The one-electron bond of charges 0.7 and 0.56, over all distances

In atomic units and in the continuum, h = −∇²/2 − 0.7/r₁ − 0.56/r₂ has the ground-state energy ε when its centres are fixed R apart. Bound E, the least value of ε + 0.392/R.

Final and intermediate bounds are rounded outwards (lower ones down, upper ones up), with their coefficients and those of P rounded in the safe direction. The gap comes from the printed bounds.

1. Local energies at a few distances. Put ξ = (r₁ + r₂)/R, η = (r₂ − r₁)/R, x = (1 − η)/2 and ψ = (ξ + c)^σ·e^(βη − pξ)P(x), with σ = 1.26R/(2p) − 1. Then hψ/ψ + 2p²/R² = (GP/P − f)/(2r₁r₂), where y = 1/(ξ + c),
f = σ[2pc + σ + 1 − 2(p(c² − 1) + cσ)y + (σ − 1)(c² − 1)y²] and GP = x(1 − x)(4(p² − β²)P + 4βP′ − P″) + (1 − 2x)((2β − 0.14R)P − P′).
By Barta's inequality, P > 0 and GP ≥ P·max f prove that h is at least −2p²/R². P comes from the power series, and a polynomial is nonnegative on [0, 1] if its coefficients' running sums are.
R = 1.1, p = 0.629: σ = 1.386/1.258 − 1 ≈ 0.10175, and c = 0.94 gives f ≤ 0.2325 − 0.0045y + 0.0107y² ≤ 0.2331 for 0 < y ≤ 1/1.94. With β = 0.2, P = 1 + 0.012x + 0.241x² + 0.046x³ has GP − 0.2331P = 0.0009 + 0.0003188x − 0.000288332x² + 0.484588556x³ − 0.41043198x⁴ − 0.065437944x⁵ ≥ 0. So R²ε ≥ −0.791282.
R = 1.5, p = 0.817: σ = 1.89/1.634 − 1 ≈ 0.15667, and c = 0.93 gives f ≤ 0.4193 − 0.0110y + 0.0179y² ≤ 0.4193 for 0 < y ≤ 1/1.93. With β = 0.2, P = 1 − 0.23x + 0.384x² + 0.001x³ + 0.05x⁴ has GP − 0.4193P = 0.0007 + 0.002695x + 0.00550292x² − 0.005036316x³ + 0.184441852x⁴ − 0.056012156x⁵ − 0.1254978x⁶ ≥ 0. So R²ε ≥ −1.334978.
R = 2.1, p = 1.09: σ = 2.646/2.18 − 1 ≈ 0.21376, and c = 0.9 gives f ≤ 0.679 + 0.007y + 0.032y² ≤ 0.692 for 0 < y ≤ 1/1.9. With β = 0.2, P = 1 − 0.59x + 0.76x² − 0.15x³ + 0.17x⁴ has GP − 0.692P = 0.004 + 0.03414x − 0.024196x² + 0.03052x³ + 0.057096x⁴ + 0.889528x⁵ − 0.780708x⁶ ≥ 0. So R²ε ≥ −2.3762.
R = 2.9, p = 1.41: σ = 3.654/2.82 − 1 ≈ 0.29574, and c = 0.9 gives f ≤ 1.134 + 0.002y + 0.040y² ≤ 1.147 for 0 < y ≤ 1/1.9. With β = 0.5, P = 1 − 0.56x + 0.96x² + 0.34x⁴ + 0.11x⁵ has GP − 1.147P = 0.007 − 0.00592x + 0.008656x² + 0.147168x³ − 0.092324x⁴ + 3.579066x⁵ − 2.829732x⁶ − 0.764764x⁷ ≥ 0. So R²ε ≥ −3.9762.
R = 4.1, p = 1.84: σ = 5.166/3.68 − 1 ≈ 0.40380, and c = 0.9 gives f ≤ 1.905 − 0.011y + 0.046y² ≤ 1.912 for 0 < y ≤ 1/1.9. With β = 0.8, P = 1 − 0.886x + 1.277x² − 0.151x³ + 0.614x⁴ + 0.227x⁵ + 0.264x⁶ + 0.155x⁷ has GP − 1.912P = 0.000196x + 0.0028436x² + 0.0099132x³ − 0.0032192x⁴ + 0.019286x⁵ − 0.0200968x⁶ + 6.8104908x⁷ − 4.9871416x⁸ − 1.702272x⁹ ≥ 0. So R²ε ≥ −6.7712.
R = 5.8, p = 2.48: σ = 7.308/4.96 − 1 ≈ 0.47339, and c = 0.9 gives f ≤ 2.811 + 0.043y + 0.048y² ≤ 2.847 for 0 < y ≤ 1/1.9. With β = 1.4, P = 1 − 0.86x + 1.74x² + 0.61x³ + 2.14x⁴ + 2.29x⁵ + 2.78x⁶ + 2.79x⁷ has GP − 2.847P = 0.001 + 0.02834x + 0.002124x² − 0.02207x³ + 0.033772x⁴ − 0.026502x⁵ + 0.35918x⁶ + 166.963294x⁷ − 120.293424x⁸ − 46.764864x⁹ ≥ 0. So R²ε ≥ −12.3008.

2. Between them. R²ε is concave, since in units of R the operator R²h is linear in R. So it lies above its chords, and for U = ε + 0.392/R:
R ≤ 0.90: the united atom gives R²ε ≥ −0.7938R², and U ≥ −0.3583.
0.90 to 1.1: R²ε ≥ 0.0244 − 0.7416R, so U ≥ 0.0244/R² − 0.3496/R ≥ −0.3584, with the minimum at R = 0.90.
1.1 to 1.5: R²ε ≥ 0.7039 − 1.3593R, so U ≥ 0.7039/R² − 0.9673/R ≥ −0.3324, with the minimum at R ≈ 1.46.
1.5 to 2.1: R²ε ≥ 1.2681 − 1.7354R, so U ≥ 1.2681/R² − 1.3434/R ≥ −0.3558, with the minimum at R ≈ 1.89.
2.1 to 2.9: R²ε ≥ 1.8238 − 2R, so U ≥ 1.8238/R² − 1.608/R ≥ −0.3545, with the minimum at R ≈ 2.27.
2.9 to 4.1: R²ε ≥ 2.7784 − 2.3292R, so U ≥ 2.7784/R² − 1.9372/R ≥ −0.3377, with the minimum at R = 2.9.
4.1 to 5.8: R²ε ≥ 6.5652 − 3.2528R, so U ≥ 6.5652/R² − 2.8608/R ≥ −0.3117, with the minimum at R ≈ 4.59.
R ≥ 5.8: ε rises with R (Lieb and Simon), so U ≥ −12.3008/5.8² ≥ −0.3657.
The least of these gives E ≥ −0.3657.

3. A trial state at R = 2. Take e^(−0.96ξ)Y with Y = 1 + 0.2η + 0.2η². The volume element is (ξ² − η²)dξ dη. So for charges Z₁ and Z₂ and a decay rate w in ξ, ⟨h⟩ = 2⟨w²(ξ² − 1) + (1 − η²)Y′²/Y² − R(Z₁ + Z₂)ξ − R(Z₁ − Z₂)η⟩/(R²⟨ξ² − η²⟩), with separate averages over ξ and η. The weight e^(−1.92ξ) on ξ > 1 gives ⟨ξ⟩ = 73/48 and ⟨ξ²⟩ = 2977/1152. Also
Y² = 1 + 0.4η + 0.44η² + 0.08η³ + 0.04η⁴ and (1 − η²)Y′² = 0.04 + 0.16η + 0.12η² − 0.16η³ − 0.16η⁴.
The weight Y² has mean 433/375 on |η| < 1, and gives ⟨η⟩ = 56/433, ⟨η²⟩ = 1121/3031 and ⟨(1 − η²)Y′²/Y²⟩ = 18/433. So
⟨h⟩ ≈ 2(0.96²·1.5842 + 0.041570 − 2.52·1.5208 − 0.28·0.12933)/(2²(2.5842 − 0.36984)), and ⟨h⟩ ≤ −0.5344. Hence E ≤ −0.5344 + 0.392/2 = −0.3384.

Result: −0.3657 ≤ E ≤ −0.3384. The gap is 29.2% of the trial state's bond energy, 0.0934. Numerical separation gives −0.3387 (uncertified), 0.027 above the lower bound and 0.0003 below the upper. Against the separated limit −0.245, the bond is worth between 0.0934 and 0.1207. The weakest stretch starts at R = 5.8.